Diamagnetism and the Landau bound combined

(a) A particle in the plane has H = Π² + V, where Π = p − A and ħ = 2m = 1. The field curl A is B = 3r/4 + 4, and V = 2r⁴ − r²/2. Enclose its lowest energy E₀ over all angular momenta.
(b) As in (a), with B = 9r/2 + 4.
(c) As in (a), with B = 6r + 4.

Bounds are rounded outwards (lower ones down, upper ones up). Gaps and percentages come from the rounded numbers as printed.

(a) As [Π₁, Π₂] = iB, Π² − B is a square. By the diamagnetic inequality also Π² ≥ div W − W² for any radial field W, with div W = W′ + W/r. Mixing them in shares θ and 1 − θ gives H ≥ U = V + θB + (1 − θ)(div W − W²).

θ = 1 has U = 2r⁴ − r²/2 + 3r/4 + 4, and
  U − 4 = 2r⁴ − r²/2 + 3r/4 = r(r − 1/2)²(2r + 2) + r² + r/4 ≥ 0
so E₀ ≥ 4.

θ = 0 with W = r²/3 + 4r/3 has
  U = 2r⁴ − r²/2 + (−r⁴/9 − 8r³/9 − 16r²/9 + r + 8/3) = 17r⁴/9 − 8r³/9 − 41r²/18 + r + 8/3
  U − 221/96 = 17r⁴/9 − 8r³/9 − 41r²/18 + r + 35/96 = (r − 7/8)²(17r²/9 + 29r/12 + 209/448) + (13/336)(r − 7/16)² ≥ 0
so E₀ ≥ 221/96 > 2.30.

θ = 9/10 with W = 4r has
  U = 2r⁴ − r²/2 + (9/10)(3r/4 + 4) + (1/10)(8 − 16r²) = 2r⁴ − 21r²/10 + 27r/40 + 22/5
  U − 43/10 = 2r⁴ − 21r²/10 + 27r/40 + 1/10 = (r − 5/8)²(2r² + 5r/2 + 39/160) + r/320 + 49/10240 ≥ 0
so E₀ ≥ 43/10 = 4.3.

Upper bound. Take A azimuthal, of size r²/4 + 2r. Radial states see the potential 33r⁴/16 + r³ + 7r²/2. The state ψ = e^(−a²r²/2) has ⟨rⁿ⁺²⟩/⟨rⁿ⟩ = (n + 2)/(2a²) and ⟨r⟩ = √π/(2a), and kinetic energy a². So ⟨H⟩ = a² + 33/(8a⁴) + 3√π/(4a³) + 7/(2a²), which has a minimum near a = 1.66, and a = 5/3 gives E₀ ≤ 25/9 + 2673/5000 + 81√π/500 + 63/50 < 4.86.

So 4.30 ≤ E₀ ≤ 4.86, a gap of 12% of ⟨Π²⟩ (4.52). Numerically (uncertified) E₀ ≈ 4.844. On the same scale the lower bounds 4.00, 2.30 and 4.30 miss it by 19%, 56% and 12%, and the upper by 0.35%.

(b) θ = 1 has U = 2r⁴ − r²/2 + 9r/2 + 4, and
  U − 4 = 2r⁴ − r²/2 + 9r/2 = r(r − 1)²(2r + 4) + 11r²/2 + r/2 ≥ 0
so E₀ ≥ 4.

θ = 0 with W = 3r/2 has
  U = 2r⁴ − r²/2 + (3 − 9r²/4) = 2r⁴ − 11r²/4 + 3
  U − 2 = 2r⁴ − 11r²/4 + 1 = 2(r² − 11/16)² + 7/128 ≥ 0
so E₀ ≥ 2.

θ = 9/10 with W = 6r + 1/2 has
  U = 2r⁴ − r²/2 + (9/10)(9r/2 + 4) + (1/10)(−36r² − 6r + 47/4 + 1/(2r)) = 2r⁴ − 41r²/10 + 69r/20 + 191/40 + 1/(20r)
  r(U − 83/15) = 2r⁵ − 41r³/10 + 69r²/20 − 91r/120 + 1/20 = (r − 3/20)²[2r(r − 2/3)² + (236/81)(r − 201/236)² + 77/708] + 143r⁴/405 + 17r³/5400 ≥ 0
so E₀ ≥ 83/15 > 5.533.

Upper bound. Take A azimuthal, of size 3r²/2 + 2r. Radial states see the potential 17r⁴/4 + 6r³ + 7r²/2. The state ψ = e^(−a²r²/2) has ⟨rⁿ⁺²⟩/⟨rⁿ⟩ = (n + 2)/(2a²) and ⟨r⟩ = √π/(2a), and kinetic energy a². So ⟨H⟩ = a² + 17/(2a⁴) + 9√π/(2a³) + 7/(2a²), which has a minimum near a = 1.94, and a = 2 gives E₀ ≤ 4 + 17/32 + 9√π/16 + 7/8 = 173/32 + 9√π/16 < 6.404.

So 5.533 ≤ E₀ ≤ 6.404, a gap of 14% of ⟨Π²⟩ (6.22). Numerically (uncertified) E₀ ≈ 6.3580. On the same scale the lower bounds 4.000, 2.000 and 5.533 miss it by 38%, 70% and 13%, and the upper by 0.74%.

(c) θ = 1 has U = 2r⁴ − r²/2 + 6r + 4, and
  U − 4 = 2r⁴ − r²/2 + 6r = r(r − 1)²(2r + 4) + 11r²/2 + 2r ≥ 0
so E₀ ≥ 4.

θ = 0 with W = 3r/2 has
  U = 2r⁴ − r²/2 + (3 − 9r²/4) = 2r⁴ − 11r²/4 + 3
  U − 2 = 2r⁴ − 11r²/4 + 1 = 2(r² − 11/16)² + 7/128 ≥ 0
so E₀ ≥ 2.

θ = 3/4 with W = 4r + 1/3 has
  U = 2r⁴ − r²/2 + (3/4)(6r + 4) + (1/4)(−16r² − 8r/3 + 71/9 + 1/(3r)) = 2r⁴ − 9r²/2 + 23r/6 + 179/36 + 1/(12r)
  r(U − 71/12) = 2r⁵ − 9r³/2 + 23r²/6 − 17r/18 + 1/12 = (r − 3/4)²[(676/243)(r − 3/13)² + 2r³ + 53r²/243] + 103r³/648 + 31r²/432 ≥ 0
so E₀ ≥ 71/12 > 5.916.

Upper bound. Take A azimuthal, of size 2r² + 2r. Radial states see the potential 6r⁴ + 8r³ + 7r²/2. The state ψ = e^(−a²r²/2) has ⟨rⁿ⁺²⟩/⟨rⁿ⟩ = (n + 2)/(2a²) and ⟨r⟩ = √π/(2a), and kinetic energy a². So ⟨H⟩ = a² + 12/a⁴ + 6√π/a³ + 7/(2a²), which has a minimum near a = 2.03, and a = 2 gives E₀ ≤ 4 + 3/4 + 3√π/4 + 7/8 = 45/8 + 3√π/4 < 6.955.

So 5.916 ≤ E₀ ≤ 6.955, a gap of 15% of ⟨Π²⟩ (6.81). Numerically (uncertified) E₀ ≈ 6.9137. On the same scale the lower bounds 4.000, 2.000 and 5.916 miss it by 43%, 72% and 15%, and the upper by 0.61%.